How strongly is ²⁰⁵Tl⁺–²⁰Ne bound?

Let ρ = r/(3.4 Å) > 0 be the scaled separation in ²⁰⁵Tl⁺–²⁰Ne, and u = 1/ρ. At rotational quantum number J, in cm⁻¹,

H = −B d²/dρ² + BJ(J + 1)u² + V, B = 0.08004, V = −304u⁴ + 827u⁶ − 2344u⁸ + 2337u¹⁰ − 868u¹² + 118u¹⁴.

B belongs to the reduced mass 18.22 daltons. V was fitted to counterpoise-corrected CCSD(T) energies in a diffuse triple-zeta basis from 2.8 to 6.4 Å (rms error 0.3% of the depth), so its coefficients are not the true long-range constants. The rounded numbers define H, whose continuum starts at 0.

Bound the lowest energy E at J = 0, and find the highest J at which H has a negative eigenvalue. All claims are about this model, not about experiment.

Bounds, including the tabulated min U and any figure marked "at least" or "at most", are rounded outwards (lower ones down, upper ones up). The percentages below come from the printed numbers.

V is lowest at u = 1.0424 (r = 3.262 Å), so E ≥ −243.21. The harmonic quantum there is 47.49. For any W(u), H = B(−d/dρ + W)(d/dρ + W) + U at J = 0, with U = V − 0.08004(W² + u² dW/du), so E ≥ min U. The wall 118u¹⁴ keeps U bounded below only if W has degree at most 7, with a top coefficient of at most 38.4 in size. With a constant and one power, the bounds and their slack (the distance to the best upper bound below, −220.14600) are:

W | min U | slack/zero-point energy (23.1)
54 − 52u | −239 | 82%
54 − 50u² | −235 | 64%
53 − 48u³ | −229.8 | 42%
53 − 47u⁴ | −225.2 | 22%
43.3 − 36.5u⁵ | −225.0 | 21%
26 − 21u⁶ | −230.1 | 43%
16 − 11.8u⁷ | −235 | 64%

The best of these has U ≈ −150.066 − 304.000u⁴ + 252.998u⁵ + 841.607u⁶ − 2344.000u⁸ + 2230.367u¹⁰ − 868.000u¹² + 118.000u¹⁴, with minima −224.96 at u = 1.03 and −161.24 at u = 1.63. Each row below adds the power for which the search found the highest bound (the time is for its last solution alone):

added | W | min U | slack | time
u⁷ | 52.49 − 50.3u⁵ + 5.1u⁷ | −222.0 | 8.0% | 300 ms
u⁴ | 48.432567 + 78.35929u⁴ − 143.214414u⁵ + 24.184976u⁷ | −220.14649 | 0.0021% | 300 ms

From above, ρ^268 exp(−275.4ρ) has ⟨uⁿ⟩ = 550.8ⁿ(536 − n)!/536!. Its kinetic energy is 11.347 and ⟨V⟩ = −342.817 + 1001.558 − 3071.739 + 3339.095 − 1362.488 + 205.045, so E ≤ −219.99. With the same exponential, Ritz's method gives −220.1441 with ρ^267 to ρ^270 and −220.14600 with ρ^265 to ρ^274. The dissociation energy of ²⁰⁵Tl⁺–²⁰Ne thus lies in [220.14600, 220.14649] cm⁻¹, at least 90.5% of the well's depth. The harmonic level, min V plus half the quantum or −219.465, is too high by at least 0.68.

Rotation unbinds the pair once 0.08004J(J + 1) + U/u² ≥ 0 everywhere. With W = 0, V/u² ≥ −234.324, which rules out J ≥ 54. With W = 49.306573u + 31.805686u² − 252.978u³ + 643.333294u⁴ − 750.8725u⁵ + 313.318045u⁶ − 38.208027u⁷,

U/u² ≈ −198.5348 − 256.1336u + 1672.5309u² − 3995.7709u³ − 1343.7584u⁴ + 27252.4341u⁵ − 67150.9068u⁶ + 90211.3365u⁷ − 76604.6072u⁸ + 41595.5713u⁹ − 13317.9747u¹⁰ + 1916.3600u¹¹ + 1.1533u¹² ≥ −218.3005,

and 0.08004·52·53 = 220.59024 rules out J ≥ 52. At J = 51, 60 powers of ρ give an energy of at most −5.74. So the last bound rotational level of ²⁰⁵Tl⁺–²⁰Ne has J = 51.

Gaps and ratios use the printed bounds unless stated. Intermediate decimals and uncertified values are each rounded from full precision, but the harmonic level uses the printed min V and quantum. The final lower bound is that of the W with 4 adjustable terms.